Raising a lower bound with T1 and T2 operators, a few at a time: 4 electrons in 4 orbitals of the triplet [N]N=O with its N1–N2–O angle at 135°

The triplet N₂O (SMILES [N]N=O, with its heavy atoms numbered from the left), with its N1–N2–O angle set to 135°. It lies in the xy plane. Bond lengths in Å: N1–N2 1.20; N2–O 1.23. We keep 4 electrons in 4 localized ROHF/def2-SVP orbitals of the triplet, and freeze the other 18. Filled in the mean field: 1 = πz(N1–N2). Half filled: 2 = π*(N2–O), 3 = p(N1). Empty: 4 = πz*(N1–N2).

Let a_p and b_p remove an up and a down electron from orbital p, and E_pq = a_p†a_q + b_p†b_q. Then H = Σ h_pq E_pq + ½ Σ (pq|rs) (E_pq E_rs − δ_qr E_ps) is defined by these rounded integrals, with h_pq = h_qp and (pq|rs) = (qp|rs) = (rs|pq). Any others are set to zero. That can drop small repulsion integrals, apart from their mean field, which we add to h. With that and the rounding, this H is only a model of the active space. Energies are in millihartree.
h11 = −1961, h22 = −1554, h33 = −1758, h44 = −1596, h14 = −20, h23 = −57
(11|11) = 554, (11|22) = 327, (11|33) = 499, (11|44) = 544, (22|22) = 701, (22|33) = 296, (22|44) = 377, (33|33) = 623, (33|44) = 494, (44|44) = 567
(12|12) = 5, (13|13) = 19, (14|14) = 166, (23|23) = 12, (24|24) = 9, (34|34) = 20
(11|14) = 2, (11|23) = −7, (22|14) = −75, (22|23) = 11, (33|14) = 97, (33|23) = 7, (44|14) = −20, (44|23) = −11
(12|24) = −4, (12|34) = 5, (13|24) = 4, (13|34) = 12, (14|23) = 20, (24|34) = −4

E₀ is the lowest energy of this finite-basis H for 4 electrons with total spin 1. ⟨H⟩ is linear in the moments γ_pq = ⟨E_pq⟩ and Γ(pq|rs) = ⟨E_pq E_rs⟩ − δ_qr γ_ps, the spin-free one- and two-electron reduced density matrices (RDMs). As H is real, we can take the state to be real, with γ_pq = γ_qp and Γ(pq|rs) = Γ(rs|pq) = Γ(qp|sr). Minimizing ⟨H⟩ over all values of the moments that meet a chosen set of necessary conditions is a semidefinite program, and gives a lower bound (the variational 2-RDM method, or bootstrap).

Our operators are the excitations E_pq, the triplet excitations M_pq = √6 b_p†a_q, the singlet pairs S_pq = b_q a_p + b_p a_q, the triplet pairs T_pq = √6 a_q a_p, the hole pairs S† and T†, and c_p = √2 a_p and c†. The square roots only clear fractions. Averaging a state over all directions of its spin leaves γ and Γ unchanged, so we always do so, for trial states too. Then γ and Γ determine the averages of our operators' products, through ⟨a_p†a_q⟩ = γ_pq/2, ⟨a_p†b_r†b_s a_q⟩ = [2Γ(pq|rs) + Γ(ps|rq)]/6 and ⟨a_p†a_r†a_s a_q⟩ = [Γ(pq|rs) − Γ(ps|rq)]/6, and the same with a and b exchanged.

The N-representability conditions that we impose are:
- Sum rules, two for the number of electrons and one for the total spin: Σ γ_pp = 4, Σ_r Γ(pq|rr) = 3γ_pq and Σ Γ(pq|qp) = −4.
- The square O†O has ⟨O†O⟩ ≥ 0 for every real combination O of the operators in a chosen basis, so that their moment matrix ⟨A†B⟩ is positive semidefinite. It has a block for each type of operator, and the constant 1 counts as type E. Complete blocks give the P (S, T), Q (S†, T†) and G (E, M) conditions.

For a cubic operator O, the three-body terms cancel in the anticommutator {O†, O} = O†O + OO†, which we take as its square. So ⟨{O†, O}⟩ ≥ 0 is one more condition on the same moments (Erdahl). Cubic operators in the basis get blocks of their own, with entries ⟨{A†, B}⟩. The blocks Ec and Ma hold the products E_pq c_r (spin 1/2) and M_pq a_r (spin 3/2), and if complete they give the T2 condition. Sc and Ta hold S_pq c_r (spin 1/2) and T_pq a_r (spin 3/2), and give T1. Not all are independent, as S_pq c_r + S_qr c_p + S_rp c_q = 0. As in the T2′ condition, block Ec can also take linear operators L′ and L″, through ⟨(O + L′)†(O + L′) + (O + L″)(O + L″)†⟩ ≥ 0. We still write this as ⟨{O†, O}⟩, counting L′ and L″ among O's terms and marking them, as in c1′ and c1″.

This H is small enough to diagonalize, so we do that first. To make a trial state, we take the main kets of the exact lowest state, and optimize and round their amplitudes. This trial state, which we don't normalize, gives an upper bound. In its kets, pq creates the singlet pair a_p†b_q† + a_q†b_p†, pp creates a_p†b_p†, and a lone p creates a_p†.
ψ = 200|11 2 3⟩ − 39|44 2 3⟩ − 9|34 1 2⟩ − 5|24 1 3⟩ + 3|22 1 4⟩
Its energy is U ≈ −4801.082, and its correlation energy, counted from its first ket, is 33. The orbitals hold 1.92, 1.00, 1.00 and 0.08 electrons. By the gap we mean U minus the lower bound, and by a gain or loss a rise or fall of the lower bound. We also use E₀ to judge our progress and decide when to stop.

We start with every linear and quadratic operator in the basis. The bound is then −4806.01.

At each step we look for single operators or small groups that would rule out the current minimizer, and shortlist them, mainly by cheap estimates that use ψ. We try each candidate by solving again, and keep the one that raises the bound most per operator. Those that we show or work through are picked afterwards: the winner, and a sample that favours large gains and violations. Choices are made before rounding, and ties or very near ties are broken arbitrarily. Gains, losses and computed bounds follow from the rounded gaps, so a very small gain or loss shows as zero. Moments, matrix entries, weights and other diagnostics are each rounded from unrounded values, so they can disagree in the last digits, or show as zero when small. Numbers are computed in floating point unless they are called proved. Proved bounds are rounded outwards, and the windows between them come from the printed numbers, as do percentages. By the minimizer we mean the optimal moments, taken near their analytic centre if they aren't unique.

In tables, O combines the new operators, and perhaps some already in the basis, so that its square has a negative average at the minimizer.

Steps 1 and 2, showing only what we keep:
step | gap | add | O | ⟨{O†, O}⟩ | in ψ | gain
1 | 4.93 | S13c4 | S13c4 | −0.068 | 0.0041 | 1.01
2 | 3.92 | S24c1 | S24c1 | −0.083 | 0.0003 | 1.00

The dual solution is a certificate: it writes ⟨H⟩ as the bound plus nonnegative terms, such as weighted squares. A term's slack is its value in ψ, so the slacks add up to the gap and show where the bound, or ψ, falls short. In a tight certificate, an operator's square can therefore have a large weight only if the operator nearly annihilates ψ. A certificate's split into squares isn't unique, so squares that we quote in different places can come from different splits. If a square averages to −v at the minimizer, forcing it up to zero should raise the bound by about kv²/2, where k is its stiffness. A new operator often gains more than that, since it allows other squares too. One extra solve gives the stiffness of every square: 1/k = gᵀ(∇²Φ)⁻¹g, where g is the gradient of that average with respect to the independent moments, and Φ = −μ Σ log det is the interior-point solver's barrier, summed over the blocks and scalar inequalities, at the central path's point with μ = gap/200.

Step 3. The gap is 2.922. We try 24 candidates, and show 9.
(a) The minimizer has γ11 = 1.912 (1.924 in ψ) and Γ(13|34) = −0.10 (−0.06 in ψ; coefficient 24 in ⟨H⟩, counting every term with this moment). For A = M11a4 and B = M31a3,
⟨{A†, A}⟩ = 3γ11 − 3Γ(11|11) − Γ(11|44) − 2Γ(14|41) = 0.003
⟨{A†, B}⟩ = −2Γ(13|34) − Γ(14|33) = 0.20, ⟨{B†, B}⟩ = 3γ33 − Γ(11|33) − 2Γ(13|31) − 3Γ(33|33) = 2.98
So O = A − 0.07B has ⟨{O†, O}⟩ = −0.010, against 0.0088 in ψ.
Adding M11a4 and M31a3 would give the enlarged matrix the lowest eigenvalue −0.011, whose eigenvector's square has stiffness 630, which suggests a gain of 0.038. They gain 0.034, though neither helps alone.
(b) The minimizer has Γ(12|21) = −1.00 (−0.96 in ψ; coefficient 5 in ⟨H⟩) and γ44 = 0.088 (0.076 in ψ). For A = S12c4,
⟨{A†, A}⟩ = 4 − 2γ11 − 2γ22 − 2γ44 + 2Γ(11|22) + Γ(11|44) + 2Γ(12|21) + Γ(22|44) = −0.07
So O = A has ⟨{O†, O}⟩ = −0.070, against 0.0014 in ψ.
Adding S12c4 would give eigenvalue −0.089 and stiffness 790, so we expect 3.1, except that a gain can't exceed the gap. It gains 0.841.
(c) The minimizer has Γ(12|21) = −1.00 (−0.96 in ψ; coefficient 5 in ⟨H⟩). For A = E21c4,
⟨{A†, A}⟩ = 2γ22 + Γ(11|44) + 2Γ(12|21) − Γ(22|44) = −0.07
So O = A has ⟨{O†, O}⟩ = −0.070, against 0.0014 in ψ.
Adding E21c4 would give eigenvalue −0.072 and stiffness 970, so we expect 2.5. It gains 0.707.
Gains from other candidates: E12c2 → 0.033; E34c1 → 0.688; S14c2 → 0.841; S14c3 → 0.697; S34c1 → 0.697; S44c3 → 0.126.
We keep S12c4, which takes three electrons from πz(N1–N2), π*(N2–O) and πz*(N1–N2). Since S12c4 takes an electron from the nearly empty πz*(N1–N2), and its adjoint puts an electron into the nearly full πz(N1–N2), both nearly annihilate ψ, and its square averages to only 0.0014 there. The new certificate has S12c4 in the square of S12c4 − 0.85 S24c1 + 0.52 S13c4, with weight 6.0.

Step 4. The gap is 2.081. We try 23 candidates, and show 11.
Slack in each block or other part of the certificate, leaving out any that rounds to zero: E 1.48, M 0.47, S† 0.05, Sc 0.08.
Terms with most slack, taking at most one from each block: the square of E34 + 0.11 E31 + 0.04 E21 + 0.03 E12 + … with weight 33 has 1.2; the square of M14 − 0.2 M41 + 0.2 M44 − 0.07 M33 + … with weight 77 has 0.5.
(a) The minimizer has Γ(34|43) = −0.07 (−0.04 in ψ; coefficient 20 in ⟨H⟩). For A = E34c1,
⟨{A†, A}⟩ = 2γ33 − Γ(11|33) + Γ(11|44) + 2Γ(34|43) = −0.045
So O = A has ⟨{O†, O}⟩ = −0.045, against 0.0083 in ψ.
Adding E34c1 would give eigenvalue −0.045 and stiffness 670, so we expect 0.68. It gains 0.495.
(b) The minimizer has Γ(34|43) = −0.07 (−0.04 in ψ; coefficient 20 in ⟨H⟩). For A = S13c4 and B = S14c3,
⟨{A†, A}⟩ = 4 − 2γ11 − 2γ33 − 2γ44 + 2Γ(11|33) + Γ(11|44) + 2Γ(13|31) + Γ(33|44) = 0.000
⟨{A†, B}⟩ = −2 + γ11 + γ33 + γ44 − Γ(11|33) − Γ(11|44) − Γ(13|31) − Γ(14|41) + Γ(34|43) = −0.023, ⟨{B†, B}⟩ = 4 − 2γ11 − 2γ33 − 2γ44 + Γ(11|33) + 2Γ(11|44) + 2Γ(14|41) + Γ(33|44) = 0.001
So O = A + B has ⟨{O†, O}⟩ = −0.045, against 0.0083 in ψ.
Adding S14c3 would give eigenvalue −0.023 and stiffness 2600, so we expect 0.69. It gains 0.500.
(c) The minimizer has Γ(11|33) = 1.902 (1.924 in ψ). For A = S33c1,
⟨{A†, A}⟩ = 8 − 4γ11 − 8γ33 + 4Γ(11|33) + 4Γ(33|33) = −0.032
So O = A has ⟨{O†, O}⟩ = −0.032, against 0.0009 in ψ.
Adding S33c1 would give eigenvalue −0.032 and stiffness 180, so we expect 0.092. It gains 0.099.
Gains from other candidates: E12c2 → 0.093; E31c1 and E31c4 → 0.121; E41c3, E43c4 and E44c3 → 0.552; S22c4 → 0.092; S33c2 → 0.001; S34c1 → 0.500; S44c2 → 0.027; S44c3 → 0.167.
We keep S14c3, which takes three electrons from πz(N1–N2), p(N1) and πz*(N1–N2). Since S14c3 takes an electron from the nearly empty πz*(N1–N2), and its adjoint puts an electron into the nearly full πz(N1–N2), both nearly annihilate ψ, and its square averages to only 0.0008 there. The new certificate has S14c3 in the square of S13c4 + 0.58 S14c3 + 0.14 S24c1 + …, with weight 30, and its cross terms with S14c3 supply −5.0 of the coefficient −22 of Γ(23|44) in ⟨H⟩.

Step 5. The gap is 1.581. We try 23 candidates, and show 9.
(a) The minimizer has Γ(11|33) = 1.893 (1.924 in ψ) and Γ(13|34) = −0.14 (−0.06 in ψ; coefficient 24 in ⟨H⟩). For A = S13c4 and B = S11c3,
⟨{A†, A}⟩ = 4 − 2γ11 − 2γ33 − 2γ44 + 2Γ(11|33) + Γ(11|44) + 2Γ(13|31) + Γ(33|44) = 0.000
⟨{A†, B}⟩ = 2γ14 − 2Γ(11|14) + 2Γ(13|34) = −0.28, ⟨{B†, B}⟩ = 8 − 8γ11 − 4γ33 + 4Γ(11|11) + 4Γ(11|33) = 3.90
So O = A + 0.1B has ⟨{O†, O}⟩ = −0.017, against 0.023 in ψ.
Adding S11c3 would give eigenvalue −0.024 and stiffness 2000, so we expect 0.58. It gains 0.594.
(b) The minimizer has Γ(34|43) = −0.055 (−0.035 in ψ; coefficient 20 in ⟨H⟩) and Γ(13|34) = −0.14 (−0.06 in ψ; coefficient 24 in ⟨H⟩). For A = E34c1 and B = E34c4,
⟨{A†, A}⟩ = 2γ33 − Γ(11|33) + Γ(11|44) + 2Γ(34|43) = 0.000
⟨{A†, B}⟩ = −Γ(13|34) − Γ(14|33) + Γ(14|44) = 0.155, ⟨{B†, B}⟩ = γ33 − Γ(33|44) + Γ(44|44) = 0.97
So O = A − 0.2B has ⟨{O†, O}⟩ = −0.023, against 0.018 in ψ.
Adding E34c1 and E34c4 would give eigenvalue −0.024 and stiffness 1900, so we expect 0.55. They gain 0.505, though neither helps alone.
(c) The minimizer has Γ(11|33) = 1.893 (1.924 in ψ). For A = S33c1,
⟨{A†, A}⟩ = 8 − 4γ11 − 8γ33 + 4Γ(11|33) + 4Γ(33|33) = −0.053
So O = A has ⟨{O†, O}⟩ = −0.053, against 0.0009 in ψ.
Adding S33c1 would give eigenvalue −0.053 and stiffness 140, so we expect 0.20. It gains 0.155.
Gains from other candidates: E12c2 → 0.187; E31c1 and E31c4 → 0.396; E31c1, E31c4 and E34c1 → 0.531; S22c3 → 0.021; S33c2 → 0.014; S44c3 → 0.584.
We keep S11c3, which takes three electrons from πz(N1–N2) and p(N1). To see why S13c4 and S11c3 go together, note that S13c4|34 1 2⟩ = 0.5 S11c3|11 2 3⟩. These kets have amplitudes −9 and 200 in ψ, so they cancel in S13c4 + 0.022 S11c3. Its square averages to 0.0015 in ψ, against 0.0041 for S13c4 alone. The new certificate has S11c3 in the square of S13c4 + 0.84 S12c4 + 0.81 S14c3 + 0.06 S11c3 + …, with weight 32, and its cross terms with S11c3 supply 7.3 of the coefficient 24 of Γ(13|34) in ⟨H⟩.

Step 6. The gap is 0.987. We try 24 candidates, and show 10.
Slack by part: E 0.44, M 0.37, S 0.01, S† 0.03, Sc 0.14.
The minimizer has Γ(11|33) = 1.902 (1.924 in ψ). For A = S33c1,
⟨{A†, A}⟩ = 8 − 4γ11 − 8γ33 + 4Γ(11|33) + 4Γ(33|33) = −0.054
So O = A has ⟨{O†, O}⟩ = −0.054, against 0.0009 in ψ.
Adding S33c1 would give eigenvalue −0.054 and stiffness 180, so we expect 0.26. It gains 0.231.
Other candidates:
add | lowest eigenvector of the enlarged matrix | eigenvalue −v | eigenvector's square in ψ | k | kv²/2 | gain
E12c2 | E12c2 | −0.013 | 0.0002 | 3100 | 0.26 | 0.244
E21c4, E43c4 | 0.9 E21c4 + 0.4 E43c4 | −0.020 | 0.015 | 230 | 0.046 | 0.035
E23c1, E24c3 | E23c1 + 0.1 E24c3 | −0.023 | 0.0042 | 270 | 0.071 | 0.069
E43c3 | E43c3 | −0.013 | 0.0002 | 2900 | 0.25 | 0.231
M11a2, M31a4, M42a4 | 0.8 M31a4 + 0.4 M11a2 − 0.4 M42a4 | −0.018 | 0.0069 | 230 | 0.037 | 0.026
M31a4, M42a4 | 0.8 M31a4 − 0.6 M42a4 | −0.011 | 0.0061 | 420 | 0.025 | 0.020
S22c3 | 0.7 S22c3 + 0.5 S12c4 − 0.5 S24c1 + … | −0.070 | 0.0010 | 65 | 0.16 | 0.054
S22c4 | S22c4 | −0.052 | 0.0009 | 200 | 0.27 | 0.244
S44c3 | 0.9 S13c4 + 0.4 S12c4 − 0.3 S24c1 − 0.04 S44c3 + … | −0.0051 | 0.0048 | 11000 | 0.14 | 0.155
We keep E12c2, which takes two electrons from π*(N2–O) and puts one into πz(N1–N2).

Step 7. The gap is 0.743. We try 26 candidates, and show 8.
Terms with most slack: the square of M14 − 0.19 M41 − 0.06 M33 − 0.03 M11 + … with weight 77 has 0.37; the square of S13c4 + 0.89 S12c4 + 0.78 S14c3 + 0.69 S24c1 + … with weight 35 has 0.14.
(a) The minimizer has Γ(13|42) = 0.021 (0.000 in ψ; coefficient 8 in ⟨H⟩). For A = S33c2 and B = S13c4,
⟨{A†, A}⟩ = 8 − 4γ22 − 8γ33 + 4Γ(22|33) + 4Γ(33|33) = 0.000
⟨{A†, B}⟩ = 2Γ(13|42) = 0.042, ⟨{B†, B}⟩ = 4 − 2γ11 − 2γ33 − 2γ44 + 2Γ(11|33) + Γ(11|44) + 2Γ(13|31) + Γ(33|44) = 0.01
So O = A − 0.9B has ⟨{O†, O}⟩ = −0.068, against 0.0033 in ψ.
Adding S33c2 would give eigenvalue −0.042 and stiffness 78, so we expect 0.069. It gains 0.038.
(b) The minimizer has Γ(13|34) = −0.10 (−0.06 in ψ; coefficient 24 in ⟨H⟩) and γ44 = 0.080 (0.076 in ψ). For A = S13c4, B = S11c3 and C = S44c3,
⟨{A†, A}⟩ = 4 − 2γ11 − 2γ33 − 2γ44 + 2Γ(11|33) + Γ(11|44) + 2Γ(13|31) + Γ(33|44) = 0.0092
⟨{A†, B}⟩ = 2γ14 − 2Γ(11|14) + 2Γ(13|34) = −0.188, ⟨{B†, B}⟩ = 8 − 8γ11 − 4γ33 + 4Γ(11|11) + 4Γ(11|33) = 3.97
⟨{A†, C}⟩ = 2γ14 − 2Γ(13|34) − 2Γ(14|33) − 2Γ(14|44) = 0.189, ⟨{B†, C}⟩ = 4Γ(14|14) = −1.50, ⟨{C†, C}⟩ = 8 − 4γ33 − 8γ44 + 4Γ(33|44) + 4Γ(44|44) = 3.98
So O = A + 0.03B − 0.03C has ⟨{O†, O}⟩ = −0.0036, against 0.0016 in ψ.
Adding S44c3 would give eigenvalue −0.0050 and stiffness 11000, so we expect 0.14. It gains 0.171.
Gains from other candidates: E13c3 and E42c3 → 0.154; E43c2 → 0.049; M11a2 and M31a4 → 0.005; S11c2 → 0.035; S22c3 → 0.043; S44c2 → 0.031.
We keep S44c3, which takes three electrons from p(N1) and πz*(N1–N2). The new certificate has S44c3 in the square of S13c4 + 0.92 S12c4 + 0.84 S14c3 − 0.04 S44c3 + …, with weight 34, and its cross terms with S44c3 supply 4.8 of the coefficient 24 of Γ(13|34) in ⟨H⟩.

Step 8. The gap is 0.572. We try 23 candidates, and show 9.
Slack by part: E 0.14, M 0.29, S 0.02, S† 0.06, Ec 0.01, Sc 0.05.
(a) The minimizer has Γ(13|42) = 0.022 (0.000 in ψ; coefficient 8 in ⟨H⟩). For A = S22c3 and B = S24c1,
⟨{A†, A}⟩ = 8 − 8γ22 − 4γ33 + 4Γ(22|22) + 4Γ(22|33) = 0
⟨{A†, B}⟩ = 2Γ(13|42) = 0.044, ⟨{B†, B}⟩ = 4 − 2γ11 − 2γ22 − 2γ44 + Γ(11|22) + Γ(11|44) + 2Γ(22|44) + 2Γ(24|42) = 0.00
So O = A − B has ⟨{O†, O}⟩ = −0.088, against 0.0003 in ψ.
Adding S22c3 would give eigenvalue −0.061 and stiffness 59, so we expect 0.11. It gains 0.044.
(b) The minimizer has Γ(12|34) = −0.039 (−0.014 in ψ; coefficient 10 in ⟨H⟩). For A = E12c2 and B = E43c2,
⟨{A†, A}⟩ = γ11 − Γ(11|22) + Γ(22|22) = 0
⟨{A†, B}⟩ = Γ(12|34) = −0.039, ⟨{B†, B}⟩ = 2γ44 + Γ(22|33) − Γ(22|44) + 2Γ(34|43) = 1.01
So O = A + 0.04B has ⟨{O†, O}⟩ = −0.0015, against 0.00067 in ψ.
Adding E43c2 would give eigenvalue −0.0015 and stiffness 48000, so we expect 0.054. It gains 0.054.
(c) The minimizer has Γ(12|34) = −0.039 (−0.014 in ψ; coefficient 10 in ⟨H⟩) and Γ(13|24) = −0.034 (−0.003 in ψ; coefficient 8 in ⟨H⟩). For A = E12c2, B = E13c3 and C = E43c2,
⟨{A†, A}⟩ = γ11 − Γ(11|22) + Γ(22|22) = 0
⟨{A†, B}⟩ = Γ(23|23) = 0.0008, ⟨{B†, B}⟩ = γ11 − Γ(11|33) + Γ(33|33) = 0.002
⟨{A†, C}⟩ = Γ(12|34) = −0.039, ⟨{B†, C}⟩ = −Γ(13|24) − Γ(14|23) = 0.036, ⟨{C†, C}⟩ = 2γ44 + Γ(22|33) − Γ(22|44) + 2Γ(34|43) = 1.01
So O = A − 0.6B + 0.06C has ⟨{O†, O}⟩ = −0.0039, against 0.0020 in ψ.
Adding E13c3 and E43c2 would give eigenvalue −0.0029 and stiffness 20000, so we expect 0.084. They gain 0.160, and separately they gain 0.017 and 0.054.
Gains from other candidates: E13c3 → 0.017; E13c3 and E34c2 → 0.045; E13c3 and E42c3 → 0.152; E32c1 → 0.007; S33c2 → 0.043; S44c2 → 0.039.
We keep E13c3 and E43c2. Note that E12c2|22 1 4⟩ = −E43c2|11 2 3⟩. These kets have amplitudes 3 and 200 in ψ, so they cancel in E12c2 + 0.015 E43c2. Its square averages to 0.000010 in ψ, against 0.00022 for E12c2 alone. The new certificate has E43c2 in the square of E12c2 − 0.65 E13c3 + 0.03 E43c2, with weight 80, and its cross terms with E43c2 supply 5.1 of the coefficient 10 of Γ(12|34) in ⟨H⟩.

Step 9. The gap is 0.412. We try 24 candidates, and show 6.
Slack by part: E 0.128, M 0.156, S 0.011, S† 0.043, Ec 0.024, Sc 0.050.
Terms with most slack: the square of M14 − 0.19 M41 − 0.06 M33 + 0.03 M22 + … with weight 76 has 0.16; the square of E34 − 0.99 E13 + 0.98 E12 + 0.97 E24 + … with weight 0.51 has 0.07.
(a) The minimizer has Γ(13|42) = 0.027 (0.000 in ψ; coefficient 8 in ⟨H⟩). For A = S33c2 and B = S13c4,
⟨{A†, A}⟩ = 8 − 4γ22 − 8γ33 + 4Γ(22|33) + 4Γ(33|33) = 0.00
⟨{A†, B}⟩ = 2Γ(13|42) = 0.055, ⟨{B†, B}⟩ = 4 − 2γ11 − 2γ33 − 2γ44 + 2Γ(11|33) + Γ(11|44) + 2Γ(13|31) + Γ(33|44) = 0.01
So O = A − 0.9B has ⟨{O†, O}⟩ = −0.091, against 0.0033 in ψ.
Adding S33c2 would give eigenvalue −0.054 and stiffness 160, so we expect 0.23. It gains 0.053.
(b) The minimizer has Γ(13|42) = 0.027 (0.000 in ψ; coefficient 8 in ⟨H⟩). For A = M31a4 and B = M11a2,
⟨{A†, A}⟩ = 3γ33 − 2Γ(11|33) + Γ(11|44) − Γ(13|31) − Γ(14|41) − 2Γ(33|44) − Γ(34|43) = 0.002
⟨{A†, B}⟩ = −Γ(12|43) − 2Γ(13|42) = −0.027, ⟨{B†, B}⟩ = 3γ11 − 3Γ(11|11) − Γ(11|22) − 2Γ(12|21) = 0.015
So O = A + 0.8B has ⟨{O†, O}⟩ = −0.032, against 0.010 in ψ.
Adding M11a2 and M31a4 would give eigenvalue −0.020 and stiffness 450, so we expect 0.090. They gain 0.040, though neither helps alone.
(c) The minimizer has Γ(12|43) = −0.028 (0.000 in ψ; coefficient 10 in ⟨H⟩). For A = S12c4 and B = S22c3,
⟨{A†, A}⟩ = 4 − 2γ11 − 2γ22 − 2γ44 + 2Γ(11|22) + Γ(11|44) + 2Γ(12|21) + Γ(22|44) = 0.00
⟨{A†, B}⟩ = 2Γ(12|43) = −0.055, ⟨{B†, B}⟩ = 8 − 8γ22 − 4γ33 + 4Γ(22|22) + 4Γ(22|33) = 0.00
So O = A + B has ⟨{O†, O}⟩ = −0.11, against 0.001 in ψ.
Adding S22c3 would give eigenvalue −0.078 and stiffness 82, so we expect 0.25. It gains 0.056.
Gains from other candidates: E13c1, E22c3 and E24c1 → 0.049; M11a3, M21a4 and M41a3 → 0.040; S44c1 → 0.017.
We keep S22c3, which takes three electrons from π*(N2–O) and p(N1).

Step 10. The gap is 0.356. We try 23 candidates, and show 10.
(a) The minimizer has Γ(14|22) = −0.008 (−0.015 in ψ; coefficient −150 in ⟨H⟩). For A = E12c2, B = E42c2, C = E13c3 and D = E43c2,
⟨{A†, A}⟩ = γ11 − Γ(11|22) + Γ(22|22) = 0.00081
⟨{A†, B}⟩ = γ14 − Γ(14|22) = −0.00042, ⟨{B†, B}⟩ = γ44 + Γ(22|22) − Γ(22|44) = 0.00029
⟨{A†, C}⟩ = Γ(23|23) = 0.00029, ⟨{B†, C}⟩ = 0, ⟨{C†, C}⟩ = γ11 − Γ(11|33) + Γ(33|33) = 0.0013
⟨{A†, D}⟩ = Γ(12|34) = −0.0192, ⟨{B†, D}⟩ = Γ(22|23) + Γ(24|43) = −0.007, ⟨{C†, D}⟩ = −Γ(13|24) − Γ(14|23) = 0.019, ⟨{D†, D}⟩ = 2γ44 + Γ(22|33) − Γ(22|44) + 2Γ(34|43) = 1.01
So O = A + 0.9B − 0.6C + 0.04D has ⟨{O†, O}⟩ = −0.00093, against 0.00086 in ψ.
Adding E42c2 would give eigenvalue −0.00045 and stiffness 330000, so we expect 0.033. It gains 0.051.
(b) The minimizer has Γ(11|23) = −0.014 (0.001 in ψ; coefficient −14 in ⟨H⟩). For A = S22c1, B = S23c1 and C = S24c3,
⟨{A†, A}⟩ = 8 − 4γ11 − 8γ22 + 4Γ(11|22) + 4Γ(22|22) = 0.001
⟨{A†, B}⟩ = −4γ23 + 2Γ(11|23) + 4Γ(22|23) = −0.034, ⟨{B†, B}⟩ = 4 − 2γ11 − 2γ22 − 2γ33 + Γ(11|22) + Γ(11|33) + 2Γ(22|33) + 2Γ(23|32) = 0.009
⟨{A†, C}⟩ = 2Γ(13|24) = −0.04, ⟨{B†, C}⟩ = γ14 − Γ(12|24) + Γ(13|34) − Γ(14|22) = −0.11, ⟨{C†, C}⟩ = 4 − 2γ22 − 2γ33 − 2γ44 + Γ(22|33) + 2Γ(22|44) + 2Γ(24|42) + Γ(33|44) = 1.00
So O = A + B + 0.1C has ⟨{O†, O}⟩ = −0.078, against 0.0071 in ψ.
Adding S22c1, S23c1 and S24c3 would give eigenvalue −0.039 and stiffness 190, so we expect 0.14. They gain 0.065, though none of them helps alone.
Gains from other candidates: E14c4, E23c1 and E44c1 → 0.019; E42c3 → 0.009; E43c3 → 0.039; S11c2 → 0.020; S22c1 and S23c1 → 0.030; S22c1, S23c1 and S33c1 → 0.032; S23c1 and S33c1 → 0.027; S44c1 → 0.020.
We keep E42c2, which takes two electrons from π*(N2–O) and puts one into πz*(N1–N2).

Step 11. The gap is 0.305. We try 22 candidates, and show 11.
Terms with most slack: the square of M14 − 0.19 M41 − 0.06 M33 + 0.03 M22 + … with weight 80 has 0.15; the square of S13c4 + 0.43 S24c1 + 0.39 S12c4 + 0.2 S14c3 + … with weight 34 has 0.036.
(a) The minimizer has Γ(23|44) = 0.013 (0.001 in ψ; coefficient −22 in ⟨H⟩) and Γ(12|31) = 0.005 (0.000 in ψ; coefficient 0 in ⟨H⟩). For A = S12c4, B = S13c4 and C = S11c2,
⟨{A†, A}⟩ = 4 − 2γ11 − 2γ22 − 2γ44 + 2Γ(11|22) + Γ(11|44) + 2Γ(12|21) + Γ(22|44) = 0.00083
⟨{A†, B}⟩ = −2γ23 + 2Γ(11|23) + 2Γ(12|31) + Γ(23|44) = 0.0017, ⟨{B†, B}⟩ = 4 − 2γ11 − 2γ33 − 2γ44 + 2Γ(11|33) + Γ(11|44) + 2Γ(13|31) + Γ(33|44) = 0.009
⟨{A†, C}⟩ = 2γ14 − 2Γ(11|14) + 2Γ(12|24) = 0.060, ⟨{B†, C}⟩ = 2Γ(13|24) = −0.033, ⟨{C†, C}⟩ = 8 − 8γ11 − 4γ22 + 4Γ(11|11) + 4Γ(11|22) = 3.98
So O = A − 0.2B − 0.02C has ⟨{O†, O}⟩ = −0.00056, against 0.00072 in ψ.
Adding S11c2 would give eigenvalue −0.0012 and stiffness 14000, so we expect 0.010. It gains 0.015.
(b) The minimizer has Γ(14|22) = −0.010 (−0.015 in ψ; coefficient −150 in ⟨H⟩). For A = E42c2, B = E12c2, C = E12c3 and D = E43c2,
⟨{A†, A}⟩ = γ44 + Γ(22|22) − Γ(22|44) = 0.000633
⟨{A†, B}⟩ = γ14 − Γ(14|22) = −0.000217, ⟨{B†, B}⟩ = γ11 − Γ(11|22) + Γ(22|22) = 0.000669
⟨{A†, C}⟩ = −Γ(13|24) − Γ(14|23) = 0.01741, ⟨{B†, C}⟩ = −Γ(11|23) − Γ(12|31) + Γ(22|23) = 0.0041, ⟨{C†, C}⟩ = 2γ11 − Γ(11|33) + 2Γ(12|21) + Γ(22|33) = 0.997
⟨{A†, D}⟩ = Γ(22|23) + Γ(24|43) = −0.00487, ⟨{B†, D}⟩ = Γ(12|34) = −0.0151, ⟨{C†, D}⟩ = −γ14 − Γ(12|24) − Γ(13|34) = 0.063, ⟨{D†, D}⟩ = 2γ44 + Γ(22|33) − Γ(22|44) + 2Γ(34|43) = 1.008
So O = A + 0.9B − 0.02C + 0.02D has ⟨{O†, O}⟩ = −0.000047, against 0.00055 in ψ.
Adding E12c3 would give eigenvalue −0.00013 and stiffness 870000, so we expect 0.007. It gains 0.016.
Gains from other candidates: E13c2 → 0.011; E23c1 and E24c3 → 0.006; E31c2, E32c4 and c4′ → 0.012; S22c1 and S23c1 → 0.007; S22c1, S23c1 and S24c3 → 0.026; S23c1 and S24c3 → 0.008; S33c1 → 0.000; S44c1 → 0.006; S44c2 → 0.014.
We keep E12c3, which takes two electrons from π*(N2–O) and p(N1) and puts one into πz(N1–N2). The new certificate has E12c3 in the square of E12c2 + 0.58 E42c2 − 0.5 E13c3 − 0.01 E12c3 + …, with weight 122, and its cross terms with E12c3 supply 1.5 of the coefficient 8 of Γ(13|24) in ⟨H⟩.

Step 12. The gap is 0.289. We try 22 candidates, and show 8.
(a) The minimizer has Γ(11|23) = −0.003 (0.001 in ψ; coefficient −14 in ⟨H⟩) and Γ(13|34) = −0.080 (−0.055 in ψ; coefficient 24 in ⟨H⟩). For A = E13c3, B = E12c3, C = E13c2 and D = E43c2,
⟨{A†, A}⟩ = γ11 − Γ(11|33) + Γ(33|33) = 0.0013
⟨{A†, B}⟩ = Γ(12|31) + Γ(23|33) = 0.0034, ⟨{B†, B}⟩ = 2γ11 − Γ(11|33) + 2Γ(12|21) + Γ(22|33) = 0.997
⟨{A†, C}⟩ = −Γ(11|23) − Γ(12|31) + Γ(23|33) = 0.0020, ⟨{B†, C}⟩ = −γ11 − Γ(12|21) − Γ(13|31) + Γ(23|32) = −0.9955, ⟨{C†, C}⟩ = 2γ11 − Γ(11|22) + 2Γ(13|31) + Γ(22|33) = 1.005
⟨{A†, D}⟩ = −Γ(13|24) − Γ(14|23) = 0.015, ⟨{B†, D}⟩ = −γ14 − Γ(12|24) − Γ(13|34) = 0.062, ⟨{C†, D}⟩ = 2γ14 + 2Γ(13|34) − Γ(14|22) = −0.171, ⟨{D†, D}⟩ = 2γ44 + Γ(22|33) − Γ(22|44) + 2Γ(34|43) = 1.01
So O = A − 0.8B − 0.8C − 0.1D has ⟨{O†, O}⟩ = −0.011, against 0.0045 in ψ.
Adding E13c2 would give eigenvalue −0.0051 and stiffness 200, so we expect 0.003. It gains 0.040.
(b) The minimizer has Γ(11|23) = −0.003 (0.001 in ψ; coefficient −14 in ⟨H⟩) and γ23 = 0.0020 (0.0010 in ψ; coefficient −114 in ⟨H⟩). For A = S23c1, B = S22c1 and C = S24c3,
⟨{A†, A}⟩ = 4 − 2γ11 − 2γ22 − 2γ33 + Γ(11|22) + Γ(11|33) + 2Γ(22|33) + 2Γ(23|32) = 0.009
⟨{A†, B}⟩ = −4γ23 + 2Γ(11|23) + 4Γ(22|23) = −0.012, ⟨{B†, B}⟩ = 8 − 4γ11 − 8γ22 + 4Γ(11|22) + 4Γ(22|22) = 0.002
⟨{A†, C}⟩ = γ14 − Γ(12|24) + Γ(13|34) − Γ(14|22) = −0.11, ⟨{B†, C}⟩ = 2Γ(13|24) = −0.03, ⟨{C†, C}⟩ = 4 − 2γ22 − 2γ33 − 2γ44 + Γ(22|33) + 2Γ(22|44) + 2Γ(24|42) + Γ(33|44) = 1.00
So O = A + 0.9B + 0.1C has ⟨{O†, O}⟩ = −0.028, against 0.0066 in ψ.
Adding S22c1, S23c1 and S24c3 would give eigenvalue −0.016 and stiffness 42, so we expect 0.005. They gain 0.015, though none of them helps alone.
Gains from other candidates: E31c2, E32c4 and c4′ → 0.007; E42c3 → 0.021; E43c3 → 0.018; S11c2 → 0.014; S23c1 and S33c1 → 0.001; S44c2 → 0.015.
We keep E13c2, which takes two electrons from π*(N2–O) and p(N1) and puts one into πz(N1–N2).

With 13 operators added, the bound is −4801.331 and the gap is 0.249. We stop here, because little is left to gain in this way.

To judge what completing one block would gain, we can add up kv²/2 over the negative eigenvectors that it would have at the last minimizer:
block | lowest eigenvalue | Σ kv²/2 | gain
Ec | −0.0080 | 0.25 | 0.186
Ma | 0.0028 | 0 | 0.000
Sc | −0.0044 | 0.059 | 0.081
Ta | 0.0033 | 0 | 0.000
Completing every cubic block would leave a gap of 0.063.

To see which of the first 11 choices still matter, we take each out of the final basis in turn:
operators | gain when added | loss if removed now
S13c4 | 1.01 | 2.443
S24c1 | 1.00 | 1.018
S12c4 | 0.841 | 0.779
S14c3 | 0.500 | 1.300
S11c3 | 0.594 | 0.176
E12c2 | 0.244 | 0.513
S44c3 | 0.171 | 0.177
E13c3, E43c2 | 0.160 | 0.209
S22c3 | 0.056 | 0.067
E42c2 | 0.051 | 0.012
E12c3 | 0.016 | 0.045

Call an orbital full if it holds over 1.5 electrons in ψ, empty if under 0.5, and otherwise half-full. This is what the bound loses when a whole class of operators is taken out of the basis, leaving aside the constant and any linear operators:
block | takes electrons from | puts them into | operators | loss
Ec | half-full, half-full | full | 4 | 0.523
Ec | half-full, half-full | empty | 2 | 0.215
Sc | full, full, half-full | – | 1 | 0.176
Sc | empty, full, half-full | – | 4 | 4.21
Sc | half-full, half-full, half-full | – | 1 | 0.067
Sc | empty, empty, half-full | – | 1 | 0.177

The sum-of-squares certificate for the conditions that we chose, rounded to rational numbers and verified in exact arithmetic, proves E₀ ≥ −4801.332. These are some of its main squares:
weight | operator | slack
175 | E14 + 0.67 E33 + 0.24 E11 − 1.13 + … | 0.009
53 | M14 − 0.19 M41 − 0.05 M33 + 0.03 M22 + … | 0.092
36 | S44 − 0.25 S14 + 0.19 S11 + 0.12 S33 + … | 0.0002
92 | E12c2 − 0.48 E13c3 + 0.25 E42c2 + 0.09 E13c2 + … | 0.023
52 | S13c4 + 0.53 S24c1 + 0.5 S14c3 + 0.48 S12c4 + … | 0.032
10 | E42c2 − 0.87 E12c3 − 0.86 E13c2 + 0.65 E13c3 + … | 0.046
Note that S44|44 2 3⟩ = S11|11 2 3⟩. These kets have amplitudes −39 and 200 in ψ, so they cancel in S44 + 0.2 S11. Its square averages to 0.0001 in ψ, against 0.15 for S44 alone.

With the trial state, we have proved −4801.332 ≤ E₀ ≤ −4801.082, a window of 0.250, or 0.76% of ψ's correlation energy. Our earlier diagonalization gave E₀ ≈ −4801.122, so the lower bound is off by 0.210 and the upper by 0.040.